A hexagon in the magnetic field B = 1.5

The vertices are (0, 0), (4, 0), (8, 1), (9, 4), (4, 3) and (0, 2). Bound the lowest eigenvalue λ₁ of the continuum (−i∇ − A)², with curl A = B and hard walls.

Bounds, including that on |A|, are rounded outwards (lower ones down, upper ones up). Percentages come from the printed bounds.

The flux is 1.5×23/2π = 5.49 quanta. Take A = B(0.1x − 0.8y + 1, 0.2x − 0.1y − 0.9).

corner | A/B | squared
(0, 0) | (1, −0.9) | 1.81
(4, 0) | (1.4, −0.1) | 1.97
(8, 1) | (1, 0.6) | 1.36
(9, 4) | (−1.3, 0.5) | 1.94
(4, 3) | (−1, −0.4) | 1.16
(0, 2) | (−0.6, −1.1) | 1.57

So |A| ≤ 1.41B, and by the triangle inequality no √λₙ moves faster than 1.41 per unit of B. If the bound so carried for level n exceeds Ritz value n − 1, Lehmann–Goerisch restores tight lower bounds below n. Each step thus spends at least one level. At B = 0, where Lehmann–Goerisch starts the chain from Liu's bound on a higher level, 1.3985 ≤ λ₁ ≤ 1.3987. Each row carries one bound to the next field, checks it against the Ritz value below it, and encloses λ₁ there.

at the old B | new B | carried bound | Ritz | λ₁
λ₃₀ ≥ 20.44 | 0.01 | (√20.44 − 0.0141)² ≥ 20.31 | λ₂₉ ≤ 20.00 | 1.398 to 1.399
λ₂₈ ≥ 19.29 | 0.02 | (√19.29 − 0.0141)² ≥ 19.16 | λ₂₇ ≤ 18.83 | 1.398 to 1.399
λ₂₆ ≥ 18.04 | 0.03 | (√18.04 − 0.0141)² ≥ 17.92 | λ₂₅ ≤ 17.63 | 1.398 to 1.399
λ₂₅ ≥ 17.21 | 0.04 | (√17.21 − 0.0141)² ≥ 17.09 | λ₂₄ ≤ 16.72 | 1.398 to 1.399
λ₂₄ ≥ 16.51 | 0.06 | (√16.51 − 0.0282)² ≥ 16.28 | λ₂₃ ≤ 15.93 | 1.399 to 1.400
λ₂₃ ≥ 15.80 | 0.08 | (√15.80 − 0.0282)² ≥ 15.57 | λ₂₂ ≤ 15.30 | 1.400 to 1.401
λ₂₂ ≥ 15.15 | 0.09 | (√15.15 − 0.0141)² ≥ 15.04 | λ₂₁ ≤ 14.85 | 1.400 to 1.401
λ₂₁ ≥ 14.63 | 0.14 | (√14.63 − 0.0705)² ≥ 14.09 | λ₂₀ ≤ 13.80 | 1.403 to 1.404
λ₁₉ ≥ 13.39 | 0.18 | (√13.39 − 0.0564)² ≥ 12.98 | λ₁₈ ≤ 12.86 | 1.405 to 1.406
λ₁₈ ≥ 12.77 | 0.22 | (√12.77 − 0.0564)² ≥ 12.37 | λ₁₇ ≤ 12.19 | 1.409 to 1.410
λ₁₇ ≥ 12.10 | 0.25 | (√12.10 − 0.0423)² ≥ 11.80 | λ₁₆ ≤ 11.67 | 1.412 to 1.413
λ₁₆ ≥ 11.59 | 0.28 | (√11.59 − 0.0423)² ≥ 11.30 | λ₁₅ ≤ 11.18 | 1.416 to 1.417
λ₁₅ ≥ 11.09 | 0.3 | (√11.09 − 0.0282)² ≥ 10.90 | λ₁₄ ≤ 10.85 | 1.418 to 1.419
λ₁₄ ≥ 10.73 | 0.39 | (√10.73 − 0.1269)² ≥ 9.914 | λ₁₃ ≤ 9.846 | 1.432 to 1.433
λ₁₃ ≥ 9.780 | 0.46 | (√9.780 − 0.0987)² ≥ 9.172 | λ₁₂ ≤ 9.125 | 1.446 to 1.447
λ₁₂ ≥ 9.078 | 0.54 | (√9.078 − 0.1128)² ≥ 8.410 | λ₁₁ ≤ 8.335 | 1.464 to 1.465
λ₁₁ ≥ 8.309 | 0.64 | (√8.309 − 0.141)² ≥ 7.516 | λ₁₀ ≤ 7.468 | 1.490 to 1.491
λ₁₀ ≥ 7.448 | 0.67 | (√7.448 − 0.0423)² ≥ 7.218 | λ₉ ≤ 7.128 | 1.499 to 1.500
λ₉ ≥ 7.114 | 0.78 | (√7.114 − 0.1551)² ≥ 6.310 | λ₈ ≤ 6.259 | 1.534 to 1.535
λ₈ ≥ 6.244 | 0.84 | (√6.244 − 0.0846)² ≥ 5.828 | λ₇ ≤ 5.760 | 1.555 to 1.556
λ₇ ≥ 5.752 | 0.87 | (√5.752 − 0.0423)² ≥ 5.550 | λ₆ ≤ 5.490 | 1.567 to 1.568
λ₆ ≥ 5.483 | 1.03 | (√5.483 − 0.2256)² ≥ 4.477 | λ₅ ≤ 4.425 | 1.632 to 1.633
λ₅ ≥ 4.420 | 1.2 | (√4.420 − 0.2397)² ≥ 3.469 | λ₄ ≤ 3.413 | 1.713 to 1.714
λ₄ ≥ 3.410 | 1.34 | (√3.410 − 0.1974)² ≥ 2.719 | λ₃ ≤ 2.696 | 1.788 to 1.789
λ₃ ≥ 2.691 | 1.44 | (√2.691 − 0.141)² ≥ 2.248 | λ₂ ≤ 2.205 | 1.845 to 1.846
λ₂ ≥ 2.203 | 1.5 | (√2.203 − 0.0846)² ≥ 1.959 | λ₁ ≤ 1.882 | 1.88097 to 1.88134

After 26 steps with 701 quintic functions (5.5 s), 1.88097 ≤ λ₁ ≤ 1.88134, a width of 0.077% of the magnetic shift, which is about 1.88134 − 1.3985 = 0.48284. The Landau bound λ₁ ≥ B reaches 80% of λ₁, and the diamagnetic bound, which is the field-free 1.3985, reaches 74%. Uncertified, the field-free state has the position covariance C ≈ [1.74, 0.308; 0.308, 0.326], so its shift B² det C/tr C ≈ 0.514 in the best linear gauge is 1.06 times the true one.